Ground-state bootstrap of a chain of double wells

On the whole of ℝ³, with ħ = 1, H = ½(p_x² + p_y² + p_z²) + V and
  V = −(x² + y² + z²) + 0.25(x⁴ + y⁴ + z⁴) − 0.25(xy + yz).
Bound the ground energy E₀ on both sides.

Bounds, including derived ones, are rounded outwards (lower ones down, upper ones up). Widths, growth factors and percentages come from the printed numbers, and keep two significant digits.

Expanded, V = 0.25x⁴ + 0.25y⁴ + 0.25z⁴ − x² − 0.25xy − y² − 0.25yz − z². The ground state is invariant under (x, y, z) → (−x, −y, −z) and (x, z) → (z, x). The partial derivatives of V are
  V_x = x³ − 2x − 0.25y
  V_y = y³ − 0.25x − 2y − 0.25z
  V_z = z³ − 0.25y − 2z
Stationarity, ⟨[H, O]⟩ = 0, gives
  O = xp_x: ⟨p_x²⟩ = ⟨x⁴⟩ − 2⟨x²⟩ − 0.25⟨xy⟩
  O = yp_y: ⟨p_y²⟩ = ⟨y⁴⟩ − 0.25⟨xy⟩ − 2⟨y²⟩ − 0.25⟨yz⟩
  O = xp_y − yp_x: −⟨x³y⟩ + ⟨xy³⟩ − 0.25⟨x²⟩ − 0.25⟨xz⟩ + 0.25⟨y²⟩ = 0
  O = yp_z − zp_y: −⟨y³z⟩ + ⟨yz³⟩ + 0.25⟨xz⟩ − 0.25⟨y²⟩ + 0.25⟨z²⟩ = 0
So E₀ = ⟨ε⟩, with ε = 0.75x⁴ + 0.75y⁴ + 0.75z⁴ − 2x² − 0.5xy − 2y² − 0.5yz − 2z².

Every state has ⟨O†O⟩ ≥ 0, and the ground state also has ⟨O†[H, O]⟩ ≥ 0, as O cannot lower its energy. For O = ∂_x + W, with a polynomial W, these are ⟨P⟩ ≥ 0 and ⟨N⟩ ≥ 0, where
  P = xV_x + W² − W_x, N = ½V_xx − 2WV_x + 0.5|∇W|², and likewise in the other variables.

From below:
  O = ∂_x + 0.5x − 0.3y − 0.1z: P₁ = x⁴ − 1.75x² − 0.55xy − 0.1xz + 0.09y² + 0.06yz + 0.01z² − 0.5
  O = ∂_y − 0.3x + 0.6y − 0.3z: P₂ = y⁴ + 0.09x² − 0.61xy + 0.18xz − 1.64y² − 0.61yz + 0.09z² − 0.6
  O = ∂_z − 0.1x − 0.3y + 0.5z: P₃ = z⁴ + 0.01x² + 0.06xy − 0.1xz + 0.09y² − 0.55yz − 1.75z² − 0.5
  ε − 0.5P₁ − 0.5P₂ − 0.5P₃ = 0.25x⁴ + 0.25y⁴ + 0.25z⁴ − 1.175x² + 0.05xy + 0.01xz − 1.27y² + 0.05yz − 1.175z² + 0.8
This equals −3.9 + Σ vᵀGv, where the positive pivots of G's Gaussian elimination show that it is a sum of squares:
  v = (z², y², x², 1), G = [0.25, 0, 0, −0.5995; 0, 0.25, 0, −0.659; 0, 0, 0.25, −0.5995; −0.5995, −0.659, −0.5995, 4.7], pivots ≈ 0.25, 0.25, 0.25, 0.088
  v = (z, y, x), G = [0.024, 0.025, 0.005; 0.025, 0.048, 0.025; 0.005, 0.025, 0.024], pivots ≈ 0.024, 0.022, 0.0051
Hence E₀ ≥ −3.9.

From above:
  O = ∂_x + 1.3x: N₄ = −2.6x⁴ + 6.7x² + 0.65xy − 0.155
  O = ∂_y + 1.5y: N₅ = −3y⁴ + 0.75xy + 7.5y² + 0.75yz + 0.125
  O = ∂_z + 1.3z: N₆ = −2.6z⁴ + 0.65yz + 6.7z² − 0.155
  −ε − 0.29N₄ − 0.25N₅ − 0.29N₆ = 0.004x⁴ + 0.004z⁴ + 0.057x² + 0.124xy + 0.125y² + 0.124yz + 0.057z² + 0.05865
This equals 0 + Σ vᵀGv:
  v = (z², x², 1), G = [0.004, 0, −0.0035; 0, 0.004, −0.0035; −0.0035, −0.0035, 0.05865], pivots ≈ 0.0040, 0.0040, 0.053
  v = (z, y, x), G = [0.064, 0.062, 0; 0.062, 0.125, 0.062; 0, 0.062, 0.064], pivots ≈ 0.064, 0.065, 0.0048
Hence E₀ ≤ 0.

Give weight 1 to x, y and z and weight 2 to each momentum. Both conditions, for all O up to a total weight, and stationarity, for products of two such O, form a semidefinite program in the moments. Its least and greatest ⟨H⟩ bound E₀, and its duals are checked exactly. The width between the bounds is relative to the zero-point energy, E₀ − min V ≈ 2.91.

constraints | free moments | lower | upper | width | seconds
⟨V⟩ with position moments only | 13 | −4.0924 | none | — | 0.04
weight 2, without ⟨O†[H, O]⟩ ≥ 0 | 12 | −3.39 | none | — | 0.04
weight 2 (13 operators) | 12 | −3.39 | −0.16 | 1.1 | 0.07
weight 3 (32 operators) | 32 | −1.38 | −0.29 | 0.37 | 0.2
weight 4 (71 operators) | 65 | −1.200 | −0.78 | 0.14 | 1
weight 5 (140 operators) | 129 | −1.18753 | −1.140 | 0.016 | 10
weight 6 (259 operators) | 225 | −1.187063 | −1.174 | 0.0045 | 110

Trial states give E₀ ≤ −1.151 (Hartree product) and E₀ ≤ −1.187032 (24 oscillator states a variable). The bootstrap's upper bound passes the first at weight 6.

With constraints left out at weight 4, each bound's distance from the opposite end of the best interval, [−1.187063, −1.187032], grows by the factor in brackets:

restriction | lower | upper
momenta appear in no product | −1.60 (×32) | −0.18 (×2.5)
no product of two momenta | −1.237 (×3.9) | −0.68 (×1.2)
no O above weight 2 mixes three variables | −1.202 (×1.2) | −0.77 (×1.0)
⟨O†O⟩ only without momenta | −2.48 (×100) | −0.40 (×1.9)
⟨O†[H, O]⟩ ≥ 0 only to weight 3, stationarity kept | −1.38 (×15) | −0.29 (×2.2)

The same constraints bound other means. The further columns are uncertified.

mean of | certified at weight 4 | a loose optimum at weight 2, without ⟨O†[H, O]⟩ ≥ 0 | Hartree product state
x² | [1.20, 1.70] | 2.285 | 1.62
y² | [1.17, 1.93] | 2.46 | 1.86
xy | [0.2, 1.5] | 1.69 | 1.32
xz | [−0.5, 1.4] | 1.35 | 1.15
x⁴ | [2.9, 4.6] | 5.223 | 4.28
p_x² | [0.42, 0.81] | 0.23 | 0.72

The loose optimum has ⟨x⁴⟩/⟨x²⟩² = 1.00, as if |x| took a single value, while the true ratio is in [1.0, 3.2]. The variance of y is at least 1.17, so the dipole sum rule makes its polarizability at least 4 × 1.17² ≥ 5.475. A Gaussian with variances 0.28, 0.25 and 0.28, centred at (−1.2, −1.3, −1.2), gives E₀ ≤ −1.008, above the best upper bound by 6.2% of the zero-point energy.